Blume–Emery–Griffiths model on the checkerboard lattice, with J₁, J₂, J₂′, K₁, h and D

The infinite checkerboard lattice consists of the integer points (x, y) with x + y odd, with metric R² = x² + y². Only symmetries that also keep the grid of points with x and y both even count. Each site has a spin S = 0 or ±1, and H = Σ J SᵢSⱼ + Σ K Sᵢ²Sⱼ² + Σ D Sᵢ² − Σ h Sᵢ, counting each pair once, with couplings labelled by symmetry class.

class | R² | example | pairs per site
1 | 2 | (1,0) to (0,1) | 2
2 | 4 | (−1,0) to (1,0) | 1
2′ | 4 | (0,1) to (2,1) | 1

Bound the ground-state energy per site, E₀, for (J₁, J₂, J₂′, K₁, h, D) = (3, 2, 1, 3, 1, 1), (8, −1, 1, 3, 11, 11), (4, 1, 1, 2, 4, 1), (8, −2, 4, 5, 59, 5), (3, −2, 1, 2, 3, 2), (10, 5, −6, 10, 8, −5) and (5, 3, −3, −2, 15, −1).

With spatial averages M = ⟨S⟩, Q = ⟨S²⟩, C = ⟨SᵢSⱼ⟩ and X = ⟨Sᵢ²Sⱼ²⟩, the energy per site is E = 2J₁C₁ + J₂C₂ + J₂′C₂′ + 2K₁X₁ − hM + DQ. An inequality that holds in every state of a small cluster can be averaged over all the cluster's symmetry images. That makes it a linear constraint on these moments in any configuration, periodic or not. Below, a, b, c, … are the values on a cluster's sites, in order, and brackets give the classes of their pairs. Each step adds a constraint that the last optimum violates, and minimizes E again. The steps were picked from a wider search, with the final certificate known.

For (3, 2, 1, 3, 1, 1), E = −M + Q + 6C₁ + 2C₂ + C₂′ + 6X₁. Term by term, E ≥ −10 at the moments (M, Q, C₁, C₂, C₂′, X₁) = (1, 0, −1, −1, −1, 0).
On the site a (1,0), the integer N = a has ⟨N⟩ = M and ⟨N²⟩ = Q, so N(N−1) ≥ 0 gives L₁ = −M + Q ≥ 0. It was −1 at the last optimum; now linear programming gives E ≥ −9 at (1, 1, −1, −1, −1, 0).
On (−1,0), (1,0) [in class 2], (a+b)(a+b−1) ≥ 0 gives L₂ = −M + Q + C₂ ≥ 0. It was −1; now E ≥ −8 at (0, 1, −1, −1, −1, 0).
On (1,0), (0,1) [in class 1], ab + a²b² ≥ 0 in all 3² states, so L₃ = C₁ + X₁ ≥ 0. It was −1; now E ≥ −2 at (0, 1, −1, −1, −1, 1).
On the right triangle a (1,0), b (0,1), c (2,1) [ab, ac in class 1; bc in 2′], (a+3b+3c)(a+3b+3c−1) ≥ 0 gives L₄ = −7M + 19Q + 12C₁ + 18C₂′ ≥ 0. It was −11, but (0, 1, −1/12, −1, −1, 1/12) still reaches −2.
On the sites of L₃, −a² − b² + a²b² ≥ −1 in all 3² states, so L₅ = 1 − 2Q + X₁ ≥ 0. It was −11/12; now E ≥ −31/18 at (−1/2, 1/2, 0, −1, −13/18, 0).
On the sites of L₂, (a+b)(a+b+1) ≥ 0 gives L₆ = M + Q + C₂ ≥ 0. It was −1; now E ≥ −25/18 at (0, 1, −1, −1, −7/18, 1).
On (−1,0), (1,0), (0,1) [ac, bc in 1; ab in 2], (3a+3b+c)(3a+3b+c−1) ≥ 0 gives L₇ = −7M + 19Q + 12C₁ + 18C₂ ≥ 0. It was −11; now E ≥ −24/23 at (0, 12/23, −1/23, −12/23, −12/23, 1/23).
On the sites of L₄, b² + c² + ab + ac + 2bc ≥ 0 in all 3³ states, so L₈ = Q + C₁ + C₂′ ≥ 0. It was −1/23; now E ≥ −1 at (0, 1/2, 0, −1/2, −1/2, 0).
The certificate is E + 1 = (3/2)L₂ + 5L₃ + L₅ + (1/2)L₆ + L₈, in which no term is negative. From above, a search of periodic cells suggests S = −1 at (1,0); S = +1 at (1,2); otherwise S = 0, with periods (2,2), (2,−2) (4-site √2×√2 cell). Per cell SᵢSⱼ sums to 0 over 8, −2 over 4 and −2 over 4 pairs, which matches the optimum, so E₀ = −1.
Relative to the ordering energy (a uniformly random configuration’s energy minus this one’s), 10/3 + 1 = 13/3, the gap went 208%, 185%, 162%, 23%, 23%, 17%, 9.0%, 1.0%, 0, and dropping one constraint reopens it to 1.6% (L₂), 88% (L₃), 23% (L₅), 1.0% (L₆) or 1.0% (L₈). For general couplings the multipliers are (J₂ + h)/2 on L₂, 2J₁ − J₂′ on L₃, (J₂ + J₂′ − D)/2 on L₅, (J₂ − h)/2 on L₆, J₂′ on L₈ and (J₂′ + 4K₁ + D − 4J₁ − J₂)/2 on X₁. Varying K₁ alone, the proof holds for K₁ ≥ 3.

For (8, −1, 1, 3, 11, 11), E = −11M + 11Q + 16C₁ − C₂ + C₂′ + 6X₁. With L₁ to L₈, E ≥ −11 at (1, 1, −1, 1, 0, 1).
On the sites of L₃, (a+b)(a+b−1) ≥ 0 gives L₉ = −M + Q + C₁ ≥ 0. It was −1; now E ≥ −4/3 at (1/2, 1/2, 0, 1, −1/3, 0).
On (0,1), (2,1) [in class 2′], (a+b)(a+b−1) ≥ 0 gives L₁₀ = −M + Q + C₂′ ≥ 0. It was −1/3; now E ≥ −1 at (1/2, 1/2, 0, 1, 0, 0).
On the sites of L₄, (a+b+c−1)(a+b+c−2) ≥ 0 gives L₁₁ = 2 − 9M + 3Q + 4C₁ + 2C₂′ ≥ 0. It was −1, but (1/3, 1/3, 0, 1, 0, 0) still reaches −1.
On the sites of L₂, (a−b)(a−b−1) ≥ 0 gives L₁₂ = Q − C₂ ≥ 0. It was −2/3; now E ≥ −4/9 at (2/9, 4/9, −2/9, 4/9, −2/9, 2/9).
On the sites of L₄, (a+b+c)(a+b+c−1) ≥ 0 gives L₁₃ = −3M + 3Q + 4C₁ + 2C₂′ ≥ 0. It was −2/3; now E ≥ −1/3 at (1/3, 1/3, 0, 1/3, 0, 0).
On the square a (1,0), b (0,1), c (2,1), d (1,2) [ab, ac, bd, cd in 1; ad, bc in 2′], N = a+b+c+d has ⟨N⟩ = 4M and ⟨N²⟩ = 4Q + 8C₁ + 4C₂′, so (N−1)(N−2) ≥ 0 gives L₁₄ = 1 − 6M + 2Q + 4C₁ + 2C₂′ ≥ 0. It was −1/3; now E ≥ −1/4 at (1/4, 1/4, 0, 1/4, 0, 0).
The certificate is E + 1/4 = 6L₃ + 9L₉ + (1/2)L₁₀ + L₁₂ + (1/4)L₁₄. Take S = +1 where y ≡ 0 mod 4; otherwise S = 0 (4-site cell). Per cell SᵢSⱼ sums to 0 over 8, 1 over 4 and 0 over 4 pairs, which matches the optimum, so E₀ = −1/4.
Relative to the ordering energy, 10 + 1/4 = 41/4, the gap went 105%, 11%, 7.3%, 7.3%, 1.9%, 0.81%, 0, and dropping one constraint reopens it to 46% (L₃), 39% (L₉), 7.3% (L₁₂) or 0.81% (L₁₄). Dropping just L₁₀ costs nothing. The simpler choice of S = +1 where x ≡ 0 mod 2; otherwise S = 0 (2-site cell) has moments (1/2, 1/2, 0, 1/2, 1/2, 0), so the certificate's nonzero term is L₁₀ = 1/2, and it lies (1/2)·(1/2) = 1/4 above the lower bound.

For (4, 1, 1, 2, 4, 1), E = −4M + Q + 8C₁ + C₂ + C₂′ + 4X₁. With L₁ to L₁₄, E ≥ −26/9 at (0, 1, −1, −7/18, 1/2, 1).
On the sites of L₇, −2a − 2b − 3c + c² + 2ab + 3ac + 3bc + a²c² + b²c² ≥ −2 in all 3³ states, so L₁₅ = 2 − 7M + Q + 6C₁ + 2C₂ + 2X₁ ≥ 0. It was −16/9; now E ≥ −16/7 at (−2/7, 1, −1, −1/2, 1/14, 1).
On the sites of L₁₄, N = a+b+c+d has ⟨N⟩ = 4M and ⟨N²⟩ = 4Q + 8C₁ + 4C₂′, so N(N−1) ≥ 0 gives L₁₆ = −M + Q + 2C₁ + C₂′ ≥ 0. It was −9/14; now E ≥ −23/14 at (−2/7, 1, −1, −1/2, 5/7, 1).
On the square a (0,−1), b (−1,0), c (1,0), d (0,1) [ab, ac, bd, cd in 1; ad, bc in 2], N = a+b+c+d has ⟨N⟩ = 4M and ⟨N²⟩ = 4Q + 8C₁ + 4C₂, so N(N−1) ≥ 0 gives L₁₇ = −M + Q + 2C₁ + C₂ ≥ 0. It was −17/14; now E ≥ −5/4 at (1/4, 3/4, −1/2, 1/2, 1/2, 1/2).
The certificate is E + 5/4 = (11/4)L₃ + (3/4)L₅ + (3/4)L₉ + (1/4)L₁₅ + L₁₆ + (1/2)L₁₇. Take S = −1 at (1,0); S = 0 at (1,2); otherwise S = +1, with periods (2,2), (2,−2) (4-site √2×√2 cell). Per cell SᵢSⱼ sums to −4 over 8, 2 over 4 and 2 over 4 pairs, which matches the optimum, so E₀ = −5/4.
Relative to the ordering energy, 22/9 + 5/4 = 133/36, the gap went 44%, 28%, 11%, 0, and dropping one constraint reopens it to 34% (L₃), 4.1% (L₅), 2.3% (L₉), 6.8% (L₁₆) or 11% (L₁₇). Dropping just L₁₅ costs nothing. As X₁ = 1/2 + (3/2)L₃ − (3/2)L₅ − (5/2)L₉ + (1/2)L₁₅ − L₁₇, any configuration within ε of E₀ has 1/2 − (10/3)ε ≤ X₁ ≤ 1/2 + 2ε.

For (8, −2, 4, 5, 59, 5), E = −59M + 5Q + 16C₁ − 2C₂ + 4C₂′ + 10X₁. With L₁ to L₁₇, E ≥ −34 at (1, 1, 1/2, 1, 1, 1).
On the sites of L₃, (a+b−1)(a+b−2) ≥ 0 gives L₁₈ = 1 − 3M + Q + C₁ ≥ 0. It was −1/2; now E ≥ −30 at (1, 1, 1, 1, 0, 1).
On the sites of L₁₀, (a+b−1)(a+b−2) ≥ 0 gives L₁₉ = 1 − 3M + Q + C₂′ ≥ 0. It was −1; now E ≥ −82/3 at (2/3, 2/3, 1/3, 2/3, 1/3, 1/3).
On the sites of L₁₄, N = a+b+c+d has ⟨N⟩ = 4M and ⟨N²⟩ = 4Q + 8C₁ + 4C₂′, so (N−2)(N−3) ≥ 0 gives L₂₀ = 3 − 10M + 2Q + 4C₁ + 2C₂′ ≥ 0. It was −1/3; now E ≥ −27 at (3/4, 3/4, 1/2, 3/4, 1/2, 1/2).
The certificate is E + 27 = 7L₁ + 10L₅ + 2L₁₂ + 12L₁₈ + 2L₁₉ + L₂₀. Take S = 0 where y ≡ 0 mod 4; otherwise S = +1 (4-site cell). Per cell SᵢSⱼ sums to 4 over 8, 3 over 4 and 2 over 4 pairs, which matches the optimum, so E₀ = −27.
Relative to the ordering energy, 70/9 + 27 = 313/9, the gap went 20%, 8.6%, 0.96%, 0, and dropping one constraint reopens it to 2.5% (L₁), 26% (L₅), 1.4% (L₁₂), 8.6% (L₁₈), 2.9% (L₁₉) or 0.96% (L₂₀). For general couplings the multipliers are 2J₁ + 2J₂ + J₂′ + 8K₁ − h + 2D on L₁, 2K₁ on L₅, −J₂ on L₁₂, h − 2J₁ − J₂ − 2J₂′ − 4K₁ − D on L₁₈, (h − 4J₁ − J₂ − 4K₁ − D)/2 on L₁₉ and (4J₁ + J₂ + 2J₂′ + 4K₁ − h + D)/4 on L₂₀. Varying J₂ alone, the proof holds for −11/2 ≤ J₂ ≤ 0. Above 0 the structure is beaten by S = 0 at (1,0); otherwise S = +1, with periods (2,2), (2,−2) (4-site √2×√2 cell), with moments (3/4, 3/4, 1/2, 1/2, 1/2, 1/2).

For (3, −2, 1, 2, 3, 2), E = −3M + 2Q + 6C₁ − 2C₂ + C₂′ + 4X₁. With L₁ to L₂₀, E ≥ −5/4 at (1/4, 3/4, −1/2, 3/4, 1/2, 1/2).
The certificate is E + 5/4 = 3L₃ + L₅ + L₉ + 2L₁₂ + (1/4)L₁₄ + (1/2)L₁₆. Take S = −1 where y ≡ 0 mod 4; S = 0 for 2; otherwise S = +1 (4-site cell). Per cell SᵢSⱼ sums to −4 over 8, 3 over 4 and 2 over 4 pairs, which matches the optimum, so E₀ = −5/4.
Relative to the ordering energy, 28/9 + 5/4 = 157/36, dropping one constraint reopens the gap to 29% (L₃), 5.7% (L₅), 2.3% (L₉), 23% (L₁₂), 2.9% (L₁₄) or 5.7% (L₁₆). The simpler choice of S = +1 where x ≡ 0 mod 2; otherwise S = 0 (2-site cell) has moments (1/2, 1/2, 0, 1/2, 1/2, 0), so the certificate's nonzero term is L₁₆ = 1/2, and it lies (1/2)·(1/2) = 1/4 above the lower bound.

For (10, 5, −6, 10, 8, −5), E = −8M − 5Q + 20C₁ + 5C₂ − 6C₂′ + 20X₁. With L₁ to L₂₀, E ≥ −119/10 at (3/10, 1/2, 0, −1/5, 1, 0).
On the sites of L₁₀, (a−b)(a−b−1) ≥ 0 gives L₂₁ = Q − C₂′ ≥ 0. It was −1/2; now E ≥ −89/10 at (3/10, 1/2, 0, −1/5, 1/2, 0).
On the square a (0,−1), b (−1,0), c (1,0), d (0,1), add these lines, whose means follow the arrows:
  −2(a + b + c + d) → −8M
  2(ab + ac + bd + cd) → 8C₁
  2(ad + bc) → 4C₂
  a²b² + a²c² + b²d² + c²d² → 4X₁
Over 3⁴ states the least sum is −2, so L₂₂ = 1 − 4M + 4C₁ + 2C₂ + 2X₁ ≥ 0. It was −3/5; now E ≥ −8 at (0, 1/2, 0, −1/2, 1/2, 0).
The certificate is E + 8 = (31/3)L₃ + (19/3)L₅ + (1/6)L₆ + (3/2)L₁₇ + 6L₂₁ + (5/3)L₂₂. Take S = −1 where y ≡ 1 mod 4; S = +1 for 3; otherwise S = 0 (4-site cell). Per cell SᵢSⱼ sums to 0 over 8, −2 over 4 and 2 over 4 pairs, which matches the optimum, so E₀ = −8.
Relative to the ordering energy, 50/9 + 8 = 122/9, the gap went 29%, 6.6%, 0, and dropping one constraint reopens it to 52% (L₃), 43% (L₅), 11% (L₁₇), 22% (L₂₁) or 6.6% (L₂₂). Dropping just L₆ costs nothing. For general couplings the multipliers are (2J₁ − 2J₂ + J₂′ + 4K₁ − h + D)/3 on L₃, (2J₁ + J₂ − 2J₂′ − 2K₁ − h − 2D)/3 on L₅, (4J₂ + J₂′ + 4K₁ + D − 4J₁ − h)/6 on L₆, (4J₁ − J₂′ − 4K₁ − h − D)/2 on L₁₇, −J₂′ on L₂₁ and (J₂ + J₂′ + 4K₁ + 2h + D − 4J₁)/6 on L₂₂. Varying K₁ alone, the proof holds for 39/4 ≤ K₁ ≤ 43/4.

For (5, 3, −3, −2, 15, −1), E = −15M − Q + 10C₁ + 3C₂ − 3C₂′ − 4X₁. With L₁ to L₂₂, E ≥ −37/2 at (2/3, 1, 0, −1/6, 1, 1).
On the sites of L₃, −a − b + a² + b² + ab − a²b² ≥ 0 in all 3² states, so L₂₃ = −2M + 2Q + C₁ − X₁ ≥ 0. It was −1/3; now E ≥ −17 at (1/2, 1, 0, −1/2, 1, 1).
On the sites of L₂, −a − b + ab ≥ −1 in all 3² states, so L₂₄ = 1 − 2M + C₂ ≥ 0. It was −1/2; now E ≥ −83/5 at (2/5, 1, −1/5, −1/5, 1, 1).
On the sites of L₂₂, add:
  −2(a + b + c + d) → −8M
  2(a² + b² + c² + d²) → 8Q
  2(ab + ac + bd + cd) → 8C₁
  2(ad + bc) → 4C₂
  −(a²b² + a²c² + b²d² + c²d²) → −4X₁
Over 3⁴ states the least sum is 0, so L₂₅ = −2M + 2Q + 2C₁ + C₂ − X₁ ≥ 0. It was −2/5; now E ≥ −31/2 at (1/2, 1, 0, 0, 1, 1).
The certificate is E + 31/2 = (13/4)L₅ + (9/2)L₂₃ + (1/4)L₂₄ + (11/4)L₂₅ + 9(1 − Q) + 3(1 − C₂′). Take S = −1 where y ≡ 1 mod 4; otherwise S = +1 (4-site cell). Per cell SᵢSⱼ sums to 0 over 8, 0 over 4 and 4 over 4 pairs, which matches the optimum, so E₀ = −31/2.
Relative to the ordering energy, −22/9 + 31/2 = 235/18, the gap went 23%, 11%, 8.4%, 0, and dropping one constraint reopens it to 6.2% (L₅), 15% (L₂₃), 1.3% (L₂₄) or 8.4% (L₂₅). As C₁ = (1/2)L₅ − (1/2)L₂₄ + (1/2)L₂₅, any configuration within ε of E₀ has −2ε ≤ C₁ ≤ (2/11)ε.

The searches whose results were kept took 0.3 s.